The equation of state of the infinite-U Hubbard model on the cross-linked ladder

Spin-½ electrons move on an infinite one-dimensional lattice with sites A and B in each cell, and the operators c are projected so that no site is doubly occupied. Each cell's bonds, with the far end's cell offset in brackets, are of three types:
  α (legs): A–A(1), B–B(1), with t = 1
  β (rungs): A–B, with t = 1.5
  γ (diagonals): A–B(1), B–A(1), with t = −0.5
Each site has five bonds.

  H = −Σ_bonds t T_ij,

with T_ij = Σ_σ (c†_iσ c_jσ + h.c.) and n_i = n_i↑ + n_i↓. Let e(n) be the ground-state energy per site at n electrons per site. What do bounds on it prove about the chemical potential, the charge gap at n = 1/2 and phase separation?

Bounds are rounded outwards (lower ones down, upper ones up), the lines' intercepts down and trial values Φ up; a tiny safety margin can shift even round values. Percentages come from the printed numbers.

Lower bounds come from Anderson's argument. In a symmetry-averaged state equivalent terms have equal means, so one cell of H − μ Σ n_i has the same mean as any cluster operator h with the same total coefficient for each type of term. That mean is at least the lowest level of h over all particle numbers. All sites are equivalent. The coefficients are optimized on the sites A0 B0 A1 B1 A2, and then on A0 B0 A1 B1 A2 B2 A3 B3 A4 B4, there with T_ij and S_i·S_j allowed on further pairs (S_i the spin at i), in 3 s a point. Sites are named by position, so B1 is site B of cell 1. Upper bounds are from matrix-product states of bond dimension up to 56. The gap between the two is given relative to the energy that the upper bound gains over uncorrelated sites, filled at random. These have energy 0.

At n = 1/2, with sites numbered from 1 as listed, the coefficients on five sites, at μ = −0.71, round to
  h = −0.97 T_13 − 0.56 T_24 − 0.47 T_35 − 0.56 T_12 − 0.94 T_34 + 0.41 T_14 + 0.56 T_23 + 0.03 T_45 + 0.4 n_1 + 0.32 n_2 + 0.38 n_3 + 0.42 n_4 − 0.1 n_5.
With 0, 1, 2, … electrons the lowest levels are about 0.00, −0.92, −1.145, −1.145, −1.03, 1.42. The proved minimum gives e ≥ [−1.1453 − 0.71]/2 ≥ −0.9277. A separate certificate, not shown, has less rounded coefficients, and its own minimum over all particle numbers gives −0.9273.

The table's other lower bounds, including all those on 10 sites, come from separate certificates that are not shown. Unless stated otherwise, what follows uses the better lower bound in each row. Each certificate holds at every density, as a line of slope μ below e(n).
n | lower bound, 5 sites | lower bound, 10 sites | upper bound | gap | the better bound's line
1/6 | −0.4167 | −0.3994 | −0.3918 | 1.9% | −0.0339 − 2.193n
1/4 | −0.5929 | −0.5614 | −0.5506 | 2.0% | −0.1279 − 1.734n
1/3 | −0.7385 | −0.6900 | −0.6765 | 2.0% | −0.252 − 1.314n
3/8 | −0.8040 | −0.7424 | −0.7268 | 2.1% | −0.2943 − 1.195n
1/2 | −0.9273 | −0.8504 | −0.8329 | 2.1% | −0.4954 − 0.71n
2/3 | −1.0087 | −0.9331 | −0.9134 | 2.2% | −0.7785 − 0.232n
3/4 | −0.9752 | −0.8751 | −0.8524 | 2.7% | −2.0001 + 1.5n
5/6 | −0.7501 | −0.6831 | −0.6634 | 3.0% | −3.3765 + 3.232n
7/8 | −0.5626 | −0.5414 | −0.5251 | 3.1% | −3.6564 + 3.56n
Exactly, e(0) = 0.

Since e is convex, its slopes on either side of n lie between those of any chords to a lower and a higher density. The best chords give:
  n = 1/6: μ ≥ (−0.3994 − 0)/(1/6) ≥ −2.40 and μ ≤ (−0.5506 + 0.3994)/(1/12) ≤ −1.81
  n = 1/4: μ ≥ (−0.5614 + 0.3918)/(1/12) ≥ −2.04 and μ ≤ (−0.6765 + 0.5614)/(1/12) ≤ −1.38
  n = 1/3: μ ≥ (−0.6900 + 0.5506)/(1/12) ≥ −1.68 and μ ≤ (−0.7268 + 0.6900)/(1/24) ≤ −0.88
  n = 3/8: μ ≥ (−0.7424 + 0.5506)/0.125 ≥ −1.54 and μ ≤ (−0.8329 + 0.7424)/0.125 ≤ −0.72
  n = 1/2: μ ≥ (−0.8504 + 0.7268)/0.125 ≥ −0.99 and μ ≤ (−0.9134 + 0.8504)/(1/6) ≤ −0.37
  n = 2/3: μ ≥ (−0.9331 + 0.8329)/(1/6) ≥ −0.61 and μ ≤ (−0.8524 + 0.9331)/(1/12) ≤ 0.97
  n = 3/4: μ ≥ (−0.8751 + 0.9134)/(1/12) ≥ 0.45 and μ ≤ (−0.6634 + 0.8751)/(1/12) ≤ 2.55
  n = 5/6: μ ≥ (−0.6831 + 0.8524)/(1/12) ≥ 2.03 and μ ≤ (−0.5251 + 0.6831)/(1/24) ≤ 3.80
  n = 7/8: μ ≥ (−0.5414 + 0.6634)/(1/24) ≥ 2.92
The charge gap at n = 1/2, the jump of the slope, is at most −0.37 + 0.99 = 0.62. Chords cannot show that it is positive.

If two densities coexist, e is linear between them. That rules out these pairs, and any that enclose them:
  0 and 1/4: mixed with weights 1/3 and 2/3, they have energy at least −0.3743, but e(1/6) ≤ −0.3918;
  1/6 and 1/3: mixed with weights 1/2 and 1/2, they have energy at least −0.5447, but e(1/4) ≤ −0.5506;
  1/4 and 1/2: mixed with weights 1/2 and 1/2, they have energy at least −0.7059, but e(3/8) ≤ −0.7268;
  3/8 and 2/3: mixed with weights 4/7 and 3/7, they have energy at least −0.8242, but e(1/2) ≤ −0.8329;
  1/2 and 3/4: mixed with weights 1/3 and 2/3, they have energy at least −0.8669, but e(2/3) ≤ −0.9134;
  2/3 and 5/6: mixed with weights 1/2 and 1/2, they have energy at least −0.8081, but e(3/4) ≤ −0.8524;
  3/4 and 7/8: mixed with weights 1/3 and 2/3, they have energy at least −0.6527, but e(5/6) ≤ −0.6634.

At a given μ the density minimizes e − μn. A line a + sn and a trial value Φ of e − μn then require a + (s − μ)n ≤ Φ.
  At μ = −1 the state with n = 3/8 reaches −0.3518, so n ≥ (−0.3518 + 0.2520)/(−1.314 + 1) ≥ 0.31 and n ≤ (−0.3518 + 0.4954)/(−0.71 + 1) ≤ 0.50.
  At μ = 0 the state with n = 2/3 reaches −0.9134, so n ≥ (−0.9134 + 0.4954)/(−0.71) ≥ 0.58 and n ≤ (−0.9134 + 2.0001)/1.5 ≤ 0.73.
  At μ = 1.5 the state with n = 3/4 reaches −1.9774, so n ≥ (−1.9774 + 0.7785)/(−0.232 − 1.5) ≥ 0.69 and n ≤ (−1.9774 + 3.3765)/(3.232 − 1.5) ≤ 0.81.
  At μ = 2.5 the state with n = 5/6 reaches −2.7467, so n ≥ (−2.7467 + 2.0001)/(1.5 − 2.5) ≥ 0.74 and n ≤ (−2.7467 + 3.6564)/(3.56 − 2.5) ≤ 0.86.